The ground-state spin of spins 1 on an elongated square bipyramid

All 10 sites have spin s = 1. H = Σ J Sᵢ·Sⱼ over 20 bonds:
J = 1 on 1–2, 1–4, 1–5, 1–9, 2–3, 2–6, 2–9, 3–4, 3–7, 3–9, 4–8, 4–9, 5–6, 5–8, 5–10, 6–7, 6–10, 7–8, 7–10, 8–10
Without diagonalizing, which total spin from 0 to 10 has the least energy E(S)? M is the total Sᶻ.

Bounds are rounded outwards (lower ones down, upper ones up). Differences and the percentage come from the printed bounds.

Lieb–Mattis fails on the loop 1–2–9–1, with its 3 antiferromagnetic bonds. A best collinear state turns 2, 4, 5, 7 down and frustrates 1–9, 3–9, 6–10, 8–10, for an energy −20 + 2×4 = −12 and |M| = 2. Others tie with it at |M| = 0.

S(A) sums the spins on the sites A, and a ⊗ b → c gives the sizes of two spins and of their sum. In a coupled state Sᵢ acts as gᵢS(A) (projection theorem), with g = 1 at first. Joining A to B adds the energy K times the product S(A)·S(B), where K = Σ J gᵢgⱼ over the bonds between them:
  Align S(2,4) to 2: g = 1/2.
  Align S(6,8) to 2: g = 1/2.
  S(6,8) with S₁₀, 2 ⊗ 1 → 2: product (6 − 6 − 2)/2 = −1, K = 2×1×(1/2) = 1, energy −1; g scales by (6 − 1)/6 = 5/6 and 1/6.
  S₃ with S(6,8,10), 1 ⊗ 2 → 3: product (12 − 2 − 6)/2 = 2, K = 0, energy 0; g scales by (2 + 2)/12 = 1/3 and 2/3.
  S(2,4) with S₉, 2 ⊗ 1 → 2: product (6 − 6 − 2)/2 = −1, K = 2×1×(1/2) = 1, energy −1; g scales by (6 − 1)/6 = 5/6 and 1/6.
  S(2,4,9) with S₅, 2 ⊗ 1 → 3: product (12 − 6 − 2)/2 = 2, K = 0, energy 0; g scales by (6 + 2)/12 = 2/3 and 1/3.
  S(3,6,8,10) with S₇, 3 ⊗ 1 → 2: product (6 − 12 − 2)/2 = −4, K = 1×(1/3) + 2×1×(5/18) + 1×(1/9) = 1, energy −4; g scales by (12 − 4)/6 = 4/3 and −1/3.
  S₁ with S(3,6,7,8,10), 1 ⊗ 2 → 3: product (12 − 2 − 6)/2 = 2, K = 0, energy 0; g scales by (2 + 2)/12 = 1/3 and 2/3.
  S(1,3,6,7,8,10) with S(2,4,5,9), 3 ⊗ 3 → 0: product (0 − 12 − 12)/2 = −12, K = 631/729, energy −2524/243.
So min E ≤ −2×1 − 4 − 2524/243 = −3982/243, with S = 0. A matrix-product state certifies E(0) ≤ −17.291. Any sector with a lower bound above that is out.

Split H − 4M into solvable pieces and their symmetry images, whose minima add up to a lower bound. M′ is a piece's own M:
  0.25 S(1,2,9)² − M′ is least at spin 1: 0.25×2 − 1×1 = −0.5 [8 images]
  0.5 S(1,6)·S(2,5) − M′ is least at 2 ⊗ 2 → 1: 0.5×(−5) − 1×1 = −3.5; likewise S(1,8)·S(4,5), S(2,7)·S(3,6) and S(3,8)·S(4,7)
Bonds in several pieces get their full J: 2×0.5 = 1 on 1–2, 1–5, 1–9 (and bonds equivalent by symmetry). The pieces' fields total 4×1 = 4 on every site. Subtract the squares' s(s+1) terms, 12. The sum is −8×0.5 − 4×3.5 − 12 = −30, so at M = S, E(S) ≥ −30 + 4S. That reaches −17.291 at S ≈ 3.18, and excludes S ≥ 4.

A moment bound minimizes ⟨H⟩ requiring only ⟨O†O⟩ ≥ 0 for spin polynomials O of a given degree (at degree 3, scalars and vectors on connected sites), and that S² acts as S(S+1) in the moments used. Optimality adds two facts about a sector's lowest state: ⟨[H, Sᵢ·Sⱼ×Sₖ]⟩ = 0, and ⟨[O, [H, O]]⟩ ≥ 0 for O = Σ c Sᵢ·Sⱼ. Certified bounds on E(S) (costs are for S = 0), with a dash where one wasn't run:
S | multiplets | degree 1 (8 moments, <0.1 s) ≥ | degree 2 (114, <0.1 s) ≥ | + optimality (114, 0.2 s) ≥ | + degree 3 (704, 1 s) ≥ | trial ≤
0 | 603 | −26.001 | −17.633 | −17.580 | −17.340 | −17.291
1 | 1585 | −25.501 | −17.134 | −17.091 | −16.914 | −16.721
2 | 2025 | −24.501 | −16.083 | – | – | –
3 | 1890 | −22.950 | −14.227 | – | – | –
The spins not listed are already excluded.

Degree 1 removes none; degree 2 removes S = 1, 2 and 3. E(0) is enclosed to 0.049 (0.28% of 17.291). So the ground state has S = 0. The lowest level of another spin lies between −16.914 + 17.291 = 0.377 and −16.721 + 17.34 = 0.619 higher. In H − hM, no higher spin crosses before h = 0.377.

Uncertified, symmetrized ⟨Sᵢ·Sⱼ⟩ at S = 0 in the last relaxation (trial state in brackets), for one bond of each symmetry class: −1.05 (−1.05) on 1–2, −1.25 (−1.24) on 1–5, −0.49 (−0.49) on 1–9.